Rydberg blockade on a 37-site patch of the Lieb lattice, at detuning Δ = 0

37 atoms sit on a square grid of spacing 1 (dots are empty):
  1  2  3  4  5  6  7  8  9
  . 10  . 11  . 12  . 13  .
  . 14 15 16 17 18 19 20  .
  . 21  . 22  . 23  . 24  .
 25 26 27 28 29 30 31 32 33
  . 34  . 35  . 36  . 37  .
A radius of 1.6 blockades 78 pairs. No such pair may be doubly excited. In units of half the Rabi frequency, H = −Σ σˣᵢ − Δk on the allowed configurations, where k counts excited atoms and Δ = 0. Bound the lowest energy E₀.

Bounds, including those on Hψ/ψ, ⟨k⟩ and the cliques' levels, are rounded outwards (lower ones down, upper ones up). Widths come from the printed bounds.

Keeping the blockade only inside the cliques {1,2,10}, {3}, {4,5,11}, {6,7,12}, {8,9,13}, {14}, {15,16,22}, {17,18,23}, {19,20,24}, {21,25,26}, {27,34}, {28,29,35}, {30,31,36}, {32,33,37} enlarges the space, which can only lower the energy. Each clique is then a superatom whose drive grows as √size, with lowest level −√3 > −1.733, −√2 > −1.415 and −√1 = −1, so E₀ ≥ −11×1.733 − 1.415 − 2×1 = −22.478. Keeping it inside the larger parts {1…18} and {19…37}, with 1904 and 2336 states, certified diagonalization gives E₀ ≥ −9.512 − 9.817 = −19.329.

Off-diagonal elements are ≤ 0, so E₀ ≥ min Hψ/ψ for any ψ > 0 (Barta). The N(k) configurations with k excitations leave at most F(k) atoms free to be excited. Take ψ = 0.62ᵏ. Then Hψ/ψ (last column) is lowest for an excited set that leaves the most free:
k | N | F | −k/0.62 − 0.62F ≥
0 | 1 | 37 | −22.94
1 | 37 | 34 | −22.7
2 | 588 | 31 | −22.45
3 | 5286 | 28 | −22.2
4 | 29,808 | 25 | −21.96
5 | 110,568 | 24 | −22.95
6 | 275,416 | 21 | −22.7
7 | 462,547 | 18 | −22.46
8 | 518,951 | 15 | −22.21
9 | 379,809 | 13 | −22.58
10 | 173,105 | 10 | −22.33
11 | 44,933 | 7 | −22.09
12 | 5514 | 4 | −21.84
13 | 204 | 1 | −21.59
14 | 1 | 0 | −22.59
So this ψ gives E₀ ≥ −22.95. From above, ψ = 0.55ᵏ weights the rows by N×0.3025ᵏ, mostly k = 1 (1.0%), k = 2 (4.9%), k = 3 (13.2%), k = 4 (22.6%), k = 5 (25.3%), k = 6 (19.1%), k = 7 (9.7%) and k = 8 (3.3%). The unrounded weights give ⟨k⟩ ≥ 4.836, so E₀ ≤ −(2/0.55)⟨k⟩ ≤ −17.58.

Now let ψ be any function of k. Barta gives E₀ ≥ −22.48 if every ratio r(k) = ψ(k+1)/ψ(k) has F(k)r(k) ≤ 22.48 − k/r(k−1). Rounding each down:
  r(0) = 22.48/37 → 0.6075
  r(1) = (22.48 − 1/0.6075)/34 → 0.6127
  r(2) = (22.48 − 2/0.6127)/31 → 0.6198
  r(3) = (22.48 − 3/0.6198)/28 → 0.6299
  r(4) = (22.48 − 4/0.6299)/25 → 0.6451
  r(5) = (22.48 − 5/0.6451)/24 → 0.6137
  r(6) = (22.48 − 6/0.6137)/21 → 0.6049
  r(7) = (22.48 − 7/0.6049)/18 → 0.6059
  r(8) = (22.48 − 8/0.6059)/15 → 0.6184
  r(9) = (22.48 − 9/0.6184)/13 → 0.6097
  r(10) = (22.48 − 10/0.6097)/10 → 0.6078
  r(11) = (22.48 − 11/0.6078)/7 → 0.6259
  r(12) = (22.48 − 12/0.6259)/4 → 0.8269
  r(13) = (22.48 − 13/0.8269)/1 → 6.7586
and finally 22.48 − 14/6.7586 ≈ 20 ≥ 0. This is a tridiagonal eigenproblem with squared off-diagonals (k+1)F(k) = 37, 68, 93, 112, 125, 144, 147, 144, 135, 130, 110, 84, 52, 14. Rayleigh's upper bound replaces F(k) by its mean (k+1)N(k+1)/N(k), giving 37, 63.6, 80.9, 90.2, 92.7, 89.7, 82.3, 71.8, 59.3, 45.6, 31.4, 17.7, 6.25, 0.961.

Barta's and Rayleigh's bounds, each optimized separately, with parameters counted after symmetry and widths relative to the 17.61 that driving provably gains:
  ψ(k), from the two tridiagonal eigenvalues (14 parameters): [−22.48, −17.61], 28%
The larger parts do better from below, and narrow that to [−19.329, −17.61], 9.8%.

Elsewhere ψ(k) gives [−7.97, −7.40] at Δ = −4, [−39.85, −31.39] at Δ = 2 and [−280.73, −280.04] at Δ = 20. For large Δ the ends approach −14Δ − 14/Δ and −14Δ − 0.961/Δ.